Ground-state bootstrap of a soft mode with two components

On the whole of ℝ², with ħ = 1, H = ½(p_x² + p_y²) + V and
  V = −0.25(x² + y²) + 0.25(x² + y²)² + 0.5(x² + y²)³ + 0.5(x + y).
Bound the ground energy E₀ on both sides.

Bounds, including derived ones, are rounded outwards (lower ones down, upper ones up). Widths and growth factors come from the printed numbers, and keep two significant digits.

Expanded, V = 0.5x⁶ + 1.5x⁴y² + 1.5x²y⁴ + 0.5y⁶ + 0.25x⁴ + 0.5x²y² + 0.25y⁴ − 0.25x² − 0.25y² + 0.5x + 0.5y. The ground state is invariant under (x, y) → (y, x). The partial derivatives of V are
  V_x = 3x⁵ + 6x³y² + 3xy⁴ + x³ + xy² − 0.5x + 0.5
  V_y = 3x⁴y + 6x²y³ + 3y⁵ + x²y + y³ − 0.5y + 0.5
Stationarity, ⟨[H, O]⟩ = 0, gives
  O = xp_x: ⟨p_x²⟩ = 3⟨x⁶⟩ + 6⟨x⁴y²⟩ + 3⟨x²y⁴⟩ + ⟨x⁴⟩ + ⟨x²y²⟩ − 0.5⟨x²⟩ + 0.5⟨x⟩
  O = p_x: 3⟨x⁵⟩ + 6⟨x³y²⟩ + 3⟨xy⁴⟩ + ⟨x³⟩ + ⟨xy²⟩ − 0.5⟨x⟩ + 0.5 = 0
So E₀ = ⟨ε⟩, with ε = 2x⁶ + 6x⁴y² + 6x²y⁴ + 2y⁶ + 0.75x⁴ + 1.5x²y² + 0.75y⁴ − 0.5x² − 0.5y² + 0.75x + 0.75y.

Every state has ⟨O†O⟩ ≥ 0, and the ground state also has ⟨O†[H, O]⟩ ≥ 0, as O cannot lower its energy. For O = ∂_x + W, with a polynomial W, these are ⟨P⟩ ≥ 0 and ⟨N⟩ ≥ 0, where
  P = xV_x + W² − W_x, N = ½V_xx − 2WV_x + 0.5|∇W|², and likewise in the other variables.

From below:
  O = ∂_x + 0.28 + 1.26x − 0.005y − 0.082x² − 0.068xy − 0.008y² + 0.66x³ − 0.018x²y + 0.661xy² + 0.025y³: P₁ = 3.4356x⁶ − 0.02376x⁵y + 6.872844x⁴y² + 0.009204x³y³ + 3.436021x²y⁴ + 0.03305xy⁵ + 0.000625y⁶ − 0.10824x⁵ − 0.086808x⁴y − 0.116516x³y² − 0.093708x²y³ − 0.013976xy⁴ − 0.0004y⁵ + 2.669924x⁴ − 0.040808x³y + 2.671836x²y² + 0.057478xy³ − 0.000186y⁴ + 0.16296x³ − 0.18062x²y + 0.35068xy² + 0.01408y³ − 0.93832x² − 0.01468xy − 0.665455y² + 1.3696x + 0.0652y − 1.1816
  O = ∂_y + 0.28 − 0.005x + 1.26y − 0.008x² − 0.068xy − 0.082y² + 0.025x³ + 0.661x²y − 0.018xy² + 0.66y³: P₂ = 0.000625x⁶ + 0.03305x⁵y + 3.436021x⁴y² + 0.009204x³y³ + 6.872844x²y⁴ − 0.02376xy⁵ + 3.4356y⁶ − 0.0004x⁵ − 0.013976x⁴y − 0.093708x³y² − 0.116516x²y³ − 0.086808xy⁴ − 0.10824y⁵ − 0.000186x⁴ + 0.057478x³y + 2.671836x²y² − 0.040808xy³ + 2.669924y⁴ + 0.01408x³ + 0.35068x²y − 0.18062xy² + 0.16296y³ − 0.665455x² − 0.01468xy − 0.93832y² + 0.0652x + 1.3696y − 1.1816
  ε − 0.5P₁ − 0.5P₂ = 0.2818875x⁶ − 0.004645x⁵y + 0.8455675x⁴y² − 0.009204x³y³ + 0.8455675x²y⁴ − 0.004645xy⁵ + 0.2818875y⁶ + 0.05432x⁵ + 0.050392x⁴y + 0.105112x³y² + 0.105112x²y³ + 0.050392xy⁴ + 0.05432y⁵ − 0.584869x⁴ − 0.008335x³y − 1.171836x²y² − 0.008335xy³ − 0.584869y⁴ − 0.08852x³ − 0.08503x²y − 0.08503xy² − 0.08852y³ + 0.3018875x² + 0.01468xy + 0.3018875y² + 0.0326x + 0.0326y + 1.1816
This is 1.176 plus a sum of squares, whose exact Gram matrix has size 9.
Hence E₀ ≥ 1.176.

From above:
  O = ∂_x + 3.1x − 0.1xy + 0.1y²: N₃ = 0.6x⁶y − 0.6x⁵y² + 1.2x⁴y³ − 1.2x³y⁴ + 0.6x²y⁵ − 0.6xy⁶ − 18.6x⁶ − 37.2x⁴y² − 18.6x²y⁴ + 0.2x⁴y − 0.2x³y² + 0.2x²y³ − 0.2xy⁴ + 1.3x⁴ + 2.8x²y² + 1.5y⁴ − 0.1x²y + 0.1xy² + 4.605x² + 0.08xy + 0.425y² − 3.1x − 0.31y + 4.555
  O = ∂_y + 3.1y + 0.1x² − 0.1xy: N₄ = −0.6x⁶y + 0.6x⁵y² − 1.2x⁴y³ + 1.2x³y⁴ − 0.6x²y⁵ + 0.6xy⁶ − 18.6x⁴y² − 37.2x²y⁴ − 18.6y⁶ − 0.2x⁴y + 0.2x³y² − 0.2x²y³ + 0.2xy⁴ + 1.5x⁴ + 2.8x²y² + 1.3y⁴ + 0.1x²y − 0.1xy² + 0.425x² + 0.08xy + 4.605y² − 0.31x − 3.1y + 4.555
  −ε − 0.16N₃ − 0.16N₄ + 0.06V_x + 0.06V_y = 0.976x⁶ + 2.928x⁴y² + 2.928x²y⁴ + 0.976y⁶ + 0.18x⁵ + 0.18x⁴y + 0.36x³y² + 0.36x²y³ + 0.18xy⁴ + 0.18y⁵ − 1.198x⁴ − 2.396x²y² − 1.198y⁴ + 0.06x³ + 0.06x²y + 0.06xy² + 0.06y³ − 0.3048x² − 0.0256xy − 0.3048y² − 0.2344x − 0.2344y − 1.3976
This is −2.03 plus a sum of squares, whose exact Gram matrix has size 9.
Hence E₀ ≤ 2.03.

Give weight 1 to x and y and weight 3 to each momentum. Both conditions, for all O up to a total weight, and stationarity, for products of two such O, form a semidefinite program in the moments. Its least and greatest ⟨H⟩ bound E₀, and its duals are checked exactly. The width between the bounds is relative to the zero-point energy, E₀ − min V ≈ 1.73.

constraints | free moments | lower | upper | width | seconds
⟨V⟩ with position moments only | 15 | −0.5031 | none | — | 0.01
weight 3, without ⟨O†[H, O]⟩ ≥ 0 | 14 | 1.179 | none | — | 0.02
weight 3 (12 operators) | 19 | 1.179 | 1.65 | 0.27 | 0.04
weight 4 (21 operators) | 34 | 1.206 | 1.2346 | 0.017 | 0.09
weight 5 (33 operators) | 52 | 1.22797 | 1.22878 | 4.7×10⁻⁴ | 0.3
weight 6 (51 operators) | 70 | 1.2283286 | 1.2283400 | 6.6×10⁻⁶ | 0.9
weight 7 (75 operators) | 97 | 1.22833678 | 1.22833680 | 1.2×10⁻⁸ | 3

Trial states give E₀ ≤ 1.249 (Hartree product) and E₀ ≤ 1.22833680 (44 oscillator states a variable). The bootstrap's upper bound passes the first at weight 4.

With constraints left out at weight 5, each bound's distance from the opposite end of the best interval, [1.22833678, 1.22833680], grows by the factor in brackets:

restriction | lower | upper
momenta appear in no product | 1.2226 (×16) | 1.64 (×930)
no O above weight 3 mixes variables | 1.214 (×39) | 1.37 (×320)
⟨O†O⟩ only without momenta | 0.74 (×1300) | 1.273 (×100)
⟨O†[H, O]⟩ ≥ 0 only to weight 4, stationarity kept | 1.2273 (×2.8) | 1.2327 (×9.8)
⟨O†O⟩ only to weight 4 | 1.215 (×36) | 1.2326 (×9.6)

The same constraints bound other means. The further columns are uncertified.

mean of | certified at weight 5 | a loose optimum at weight 3, without ⟨O†[H, O]⟩ ≥ 0 | Hartree product state
x | [−0.13378, −0.13318] | −0.13 | −0.13
x² | [0.27091, 0.27147] | 0.27 | 0.26
xy | [0.01430, 0.01448] | 0.014 | 0.016
x⁴ | [0.19247, 0.19317] | 0.22 | 0.18
p_x² | [1.04011, 1.04062] | 1.00 | 1.05

The covariance of x and y is in [−0.00360, −0.00325], so they are anticorrelated. The variance of x is at least 0.253, so the dipole sum rule makes its polarizability at least 4 × 0.253² ≥ 0.256. The harmonic approximation min V + ½Σω, with min V ≈ −0.5031 and ω ≈ 0.977, 2.382, gives 1.1764, which is provably too low.